Sturmian bounds for He₂H₆⁹⁺ as a piece of the square lattice

Nuclei 1–8, of charges 2, 1, 2, 1, 1, 1, 1, 1, are fixed in the xy plane at (0,0), (0,1), (0,2), (1,0), (1,1), (1,2), (2,1) and (3,1), in units of 0.5. An electron in ℝ³, at distances r₁, …, r₈ from them, has H = −½Δ − 2/r₁ − 1/r₂ − 2/r₃ − 1/r₄ − … − 1/r₈ in atomic units. We enclose its ground energy E.

Bounds are rounded outwards (lower ones down, upper ones up), and the ratios Mv/v up for E's lower bound and down for its upper one. Gaps and percentages of −E come from the printed bounds.

The point group C₂v makes the sites within {1,3} and {4,6} equivalent. The table gives the distances Rᵢⱼ, the potential of the other charges Zⱼ, and ⟨H⟩ (rounded up) in each nucleus's own 1s orbital. Distances, overlaps and matrices are shown rounded, but used unrounded.
site | to 1 | to 2 | to 3 | to 4 | to 5 | to 6 | to 7 | to 8 | Σ Zⱼ/Rᵢⱼ | 1s energy
1 | 0 | 0.5 | 1 | 0.5 | 0.707 | 1.12 | 1.12 | 1.58 | 9.84 | −10.3
2 | 0.5 | 0 | 0.5 | 0.707 | 0.5 | 0.707 | 1 | 1.5 | 14.5 | −7.94
4 | 0.5 | 0.707 | 1.12 | 0 | 0.5 | 1 | 0.707 | 1.12 | 12.5 | −7.64
5 | 0.707 | 0.5 | 0.707 | 0.5 | 0 | 0.5 | 0.5 | 1 | 14.7 | −8.12
7 | 1.12 | 1 | 1.12 | 0.707 | 0.5 | 0.707 | 0 | 0.5 | 11.4 | −7.44
8 | 1.58 | 1.5 | 1.58 | 1.12 | 1 | 1.12 | 0.5 | 0 | 7.99 | −6.34
Site 1 gives E ≤ −10.3, and merging all 10 units of charge gives E ≥ −50.

In the inner product of −½Δ + k²/2, k/rᵢ = Σₙ Pᵢₙ/n, where Pᵢₙ projects on the n² Sturmians of shell n about site i (hydrogen orbitals, all with exponent k). So H ≥ −k²/2 exactly when K = Σ ZᵢPᵢₙ/n is at most k (Birman–Schwinger). Past shell N, replacing 1/n by 1/(N+1) raises K and gives a lower bound on E, while replacing it by 0 gives an upper bound. As Σₙ Pᵢₙ = 1, either leaves a finite matrix.

For N = 1, K ≤ 5 + ½Σ ZᵢPᵢ₁, and that sum's nonzero eigenvalues are those of Mᵢⱼ = S(Rᵢⱼ)Zⱼ, with the overlap S(R) = (1+kR)e^(−kR). For a positive v, the top one lies between the least and greatest (Mv)ᵢ/vᵢ (Collatz–Wielandt). At k = 6.2, S(0.5) = 0.185, S(0.707) = 0.067, S(1) = 0.015, S(1.12) = 0.0077, S(1.5) = 0.00094 and S(1.58) = 0.00060. Here are M, with its columns summed over equivalent sites, and a v:
M | 1,3 | 2 | 4,6 | 5 | 7 | 8 | v | Mv/v
1 | 2.029 | 0.185 | 0.192 | 0.067 | 0.008 | 0.001 | 3 | 2.390
2 | 0.739 | 1 | 0.134 | 0.185 | 0.015 | 0.001 | 3 | 1.957
4 | 0.385 | 0.067 | 1.015 | 0.185 | 0.067 | 0.008 | 2 | 1.915
5 | 0.269 | 0.185 | 0.369 | 1 | 0.185 | 0.015 | 2 | 2.150
7 | 0.031 | 0.015 | 0.134 | 0.185 | 1 | 0.185 | 1 | 1.960
8 | 0.002 | 0.001 | 0.015 | 0.015 | 0.185 | 1 | 1 | 1.255
So K ≤ 5 + 2.390/2 ≤ 6.2, and E ≥ −19.22.
For the upper bound, K ≥ Σ ZᵢPᵢ₁. At k = 3.55, S(0.5) = 0.470, S(0.707) = 0.285, S(1) = 0.131, S(1.12) = 0.094, S(1.5) = 0.031 and S(1.58) = 0.024. Here are M, with its columns summed over equivalent sites, and a v:
M | 1,3 | 2 | 4,6 | 5 | 7 | 8 | v | Mv/v
1 | 2.261 | 0.470 | 0.564 | 0.285 | 0.094 | 0.024 | 7 | 3.624
2 | 1.881 | 1 | 0.570 | 0.470 | 0.131 | 0.031 | 8 | 3.554
4 | 1.128 | 0.285 | 1.131 | 0.470 | 0.285 | 0.094 | 6 | 3.581
5 | 1.141 | 0.470 | 0.941 | 1 | 0.470 | 0.131 | 7 | 3.772
7 | 0.375 | 0.131 | 0.570 | 0.470 | 1 | 0.470 | 4 | 3.714
8 | 0.097 | 0.031 | 0.188 | 0.131 | 0.470 | 1 | 1 | 5.844
So K reaches 3.554 ≥ 3.55, and E ≤ −6.30125.

More shells, with k tuned, give these bounds in interval arithmetic. Only functions invariant under C₂v are needed, as the ground state is positive.
N | functions | tail 10/(N+1) | lower | upper | gap/(−E) | time
1 | 6 | 5 | −18.9 | −6.4 | 94% | 60 ms
2 | 20 | 10/3 | −14.3 | −10.0 | 32% | 40 ms
3 | 48 | 5/2 | −13.6 | −12.1 | 11% | 40 ms
4 | 92 | 2 | −13.34 | −12.87 | 3.5% | 60 ms
6 | 248 | 10/7 | −13.273 | −13.191 | 0.62% | 0.1 s
8 | 520 | 10/9 | −13.261 | −13.230 | 0.23% | 0.5 s
12 | 1540 | 10/13 | −13.2536 | −13.2441 | 0.072% | 4.1 s
13 | 1918 | 5/7 | −13.2529 | −13.2453 | 0.057% | 6.9 s
From N = 8 to 13 the gap falls like N^−2.9. The upper bound passes site 1's −10.3 by N = 3. An uncertified Ritz calculation in 362 Gaussians gives −13.2493.

A cut only misprices the weight beyond it. Here, uncertified, are the N = 13 trial state's weights ⟨Pᵢₙ⟩ in percent, the Gaussians' ⟨1/rᵢ⟩ = −∂E/∂Zᵢ, and the same derivative of the N = 2 lower bound.
site | n=1 | 2 | 3 | 4 | 5 | 6 | n>6 | ⟨1/rᵢ⟩ | at N=2
1 | 22.4 | 35.7 | 29.0 | 9.6 | 1.7 | 0.7 | 0.9 | 1.76 | 2.27
2 | 41.0 | 44.1 | 12.8 | 1.1 | 0.4 | 0.2 | 0.4 | 2.25 | 2.52
4 | 18.8 | 40.4 | 28.8 | 8.0 | 2.0 | 0.8 | 1.2 | 1.70 | 1.91
5 | 41.8 | 43.2 | 12.2 | 1.2 | 0.7 | 0.3 | 0.6 | 2.26 | 2.30
7 | 8.2 | 27.1 | 38.1 | 19.3 | 3.7 | 1.5 | 2.1 | 1.34 | 1.52
8 | 0.5 | 4.5 | 17.3 | 31.9 | 27.4 | 10.2 | 8.2 | 0.818 | 1.31
So ⟨−½Δ⟩ ≈ −13.25 + 4×1.76 + 2.25 + 2×1.70 + 2.26 + 1.34 + 0.818 ≈ 3.9. Cutting only some sites from 8 shells to 2 drops the lower bound from −13.27 to −13.61 for {8} (2.6% of −E), −13.48 for {1,3} (1.6%), −13.37 for {4,6} (0.75%), −13.37 for {7} (0.75%), −13.28 for {2} (0.075%) and −13.28 for {5} (0.075%).

Changing the charge of {2}, at N = 8:
charge | E
0.25 | [−11.682, −11.655]
0.5 | [−12.186, −12.158]
0.75 | [−12.711, −12.682]
1 | [−13.261, −13.230]
1.25 | [−13.836, −13.803]
1.5 | [−14.440, −14.402]
E is concave in it, with slope −⟨1/r₂⟩. So the chords from 1 to 0.5 and 1.5 prove 2.0 ≤ ⟨1/r₂⟩ ≤ 2.42.